Quantum bond vibrations in a C₁₄H₈²⁻ skeleton with one four-membered ring, one five-membered ring and two six-membered rings

In a Su–Schrieffer–Heeger model without Coulomb terms, 16 π electrons in all, each of spin ½, move on 14 carbon atoms, bonded along 1–2–3–4–5–6–7–8–9–2, 1–14–4, 3–6, 7–13–12–11–10–8. The one-electron matrix h has −t on each of the 17 bonds, and each t is the coordinate of its own untruncated oscillator, with the potential (t − 1)²/κ and the quantum ω. In units of an unstrained bond's hopping, κ = 0.8 and ω = 0.05. Enclose the ground energy E, counted from the free oscillators' zero-point energy.

Bounds are rounded outwards (lower ones down, upper ones up), and both terms of a bond's energy are rounded so as to lower it. The tables' gaps come from the printed numbers.

At t = 1, det(x + h) = (x − 1)(x¹³ + x¹² − 16x¹¹ − 16x¹⁰ + 92x⁹ + 90x⁸ − 236x⁷ − 220x⁶ + 269x⁵ + 229x⁴ − 114x³ − 76x² + 11x + 1). The occupied Hückel levels are −2.593, −2.051, −1.609, −1.321, −1.000, −0.772, −0.186, 0.065, which give −18.934. A Lewis structure that doubles 1–14, 2–9, 3–6, 4–5, 7–13, 8–10, at t = 1.8, gives E ≤ −6·2.8 = −16.8.

At any geometry the electrons' energy is at least −tr|X| + 2μ, with X = h − μ, and tr|X| ≤ tr(A + XA⁻¹X)/2 for every matrix A > 0. That is quadratic in the t's, so H lies above a set of softened harmonic oscillators. For μ = 0 and a diagonal A, each atom adds −A/2. A bond gains −ct², with c the mean of 1/A on its two atoms, and its ground energy is −c/(1 − κc) + (ω/2)(√(1 − κc) − 1).
A = 2.4, as in McClelland's bound, gives E ≥ −14·1.2 − 17(0.625 + 0.0046) = −27.5032. Better, take A = 2.2 on the eight atoms with two bonds and 2.6 on the six atoms with three bonds:
four bonds of type 2–2: c = 5/11, 1 − κc = 7/11, energy −0.7143 − 0.0051
eight bonds of type 2–3: c = 60/143, 1 − κc = 95/143, energy −0.6316 − 0.0047
five bonds of type 3–3: c = 5/13, 1 − κc = 9/13, energy −0.5556 − 0.0042
So E ≥ −(8·2.2 + 6·2.6)/2 − 4·0.7194 − 8·0.6363 − 5·0.5598 = −27.367.

From above, relaxing the bonds to t = 1 + κp, with p the bond order, moves the levels to −3.66, −3.01, −2.33, −1.97, −1.50, −1.12, −0.28, 0.01, at an elastic cost of 4.403. From the unrounded levels, that determinant gives E ≤ −23.310, and mixing in states with one phonon and one electron–hole pair gives E ≤ −23.344 (30 ms). The unrounded levels' HOMO–LUMO gap goes from 0.642 to 1.127. The tables give upper minus lower bound relative to the upper bound's gain over Hückel, here 4.410. The choice A = |X|, with μ at the Fermi level, makes the inequality exact at one geometry. At the relaxed one its diagonal is 1.96, 2.36, 2.07, 2.20, 1.65, 2.17, 2.27, 2.33, 1.83, 1.96, 2.04, 2.02, 1.98, 2.03. The first two rows are worked above, and each later bound is a separate certificate with a full matrix A.
A | E ≥ | gap
a number | −27.5032 | 94%
by number of bonds | −27.367 | 91%
|X| with every t ≈ 1.44 | no bound: the oscillators are unstable | undefined
|X| at the relaxed geometry | −23.463 | 2.7%
optimized (0.1 s) | −23.457 | 2.6%

At the relaxed geometry the comparison potential touches the true one and is convex, so for classical nuclei that geometry is the global minimum (to 10⁻⁶ in energy). The optimized A leaves frequencies of 0.29 to 0.83 times ω. Against the determinant it loses 0.147, 1.9% of that in the potential's minimum and 98.1% in zero-point energy, while the phonon admixture gains 0.034. Uncertified:
bonds | Hückel p | relaxed t | mean t in the lower bound
1–2 | 0.52 | 1.42 | 1.42
1–14 | 0.68 | 1.56 | 1.55
2–3 | 0.51 | 1.43 | 1.43
2–9 | 0.59 | 1.45 | 1.44
3–4 | 0.50 | 1.42 | 1.41
3–6 | 0.34 | 1.23 | 1.23
4–5 | 0.36 | 1.26 | 1.26
4–14 | 0.61 | 1.49 | 1.48
5–6 | 0.61 | 1.54 | 1.52
6–7 | 0.52 | 1.41 | 1.41
7–8 | 0.49 | 1.40 | 1.39
7–13 | 0.57 | 1.45 | 1.45
8–9 | 0.57 | 1.48 | 1.48
8–10 | 0.55 | 1.41 | 1.41
10–11 | 0.71 | 1.60 | 1.59
11–12 | 0.61 | 1.45 | 1.46
12–13 | 0.71 | 1.58 | 1.58

one change | range of relaxed t | E ≥, relaxed A | E ≥, optimized A | E ≤ | gap
ω = 0.03 | as above | −23.402 | −23.400 | −23.331 | 1.6%
ω = 0.3 | as above | −24.225 | −24.130 | −23.490 | 14%
ω = 0.5 | as above | −24.834 | −24.624 | −23.585 | 22%
ω = 1 | as above | −26.356 | −25.756 | −23.774 | 41%
κ = 0.1 | 1.03 to 1.07 | −19.501 | −19.501 | −19.484 | 3.1%
κ = 0.2 | 1.07 to 1.14 | −20.067 | −20.067 | −20.034 | 3.0%
κ = 0.3 | 1.10 to 1.22 | −20.632 | −20.632 | −20.585 | 2.8%
κ = 1.2 | 1.30 to 1.93 | unstable | −25.739 | −25.563 | 2.7%
κ = 1.5 | 1.34 to 2.19 | unstable | −27.481 | −27.237 | 2.9%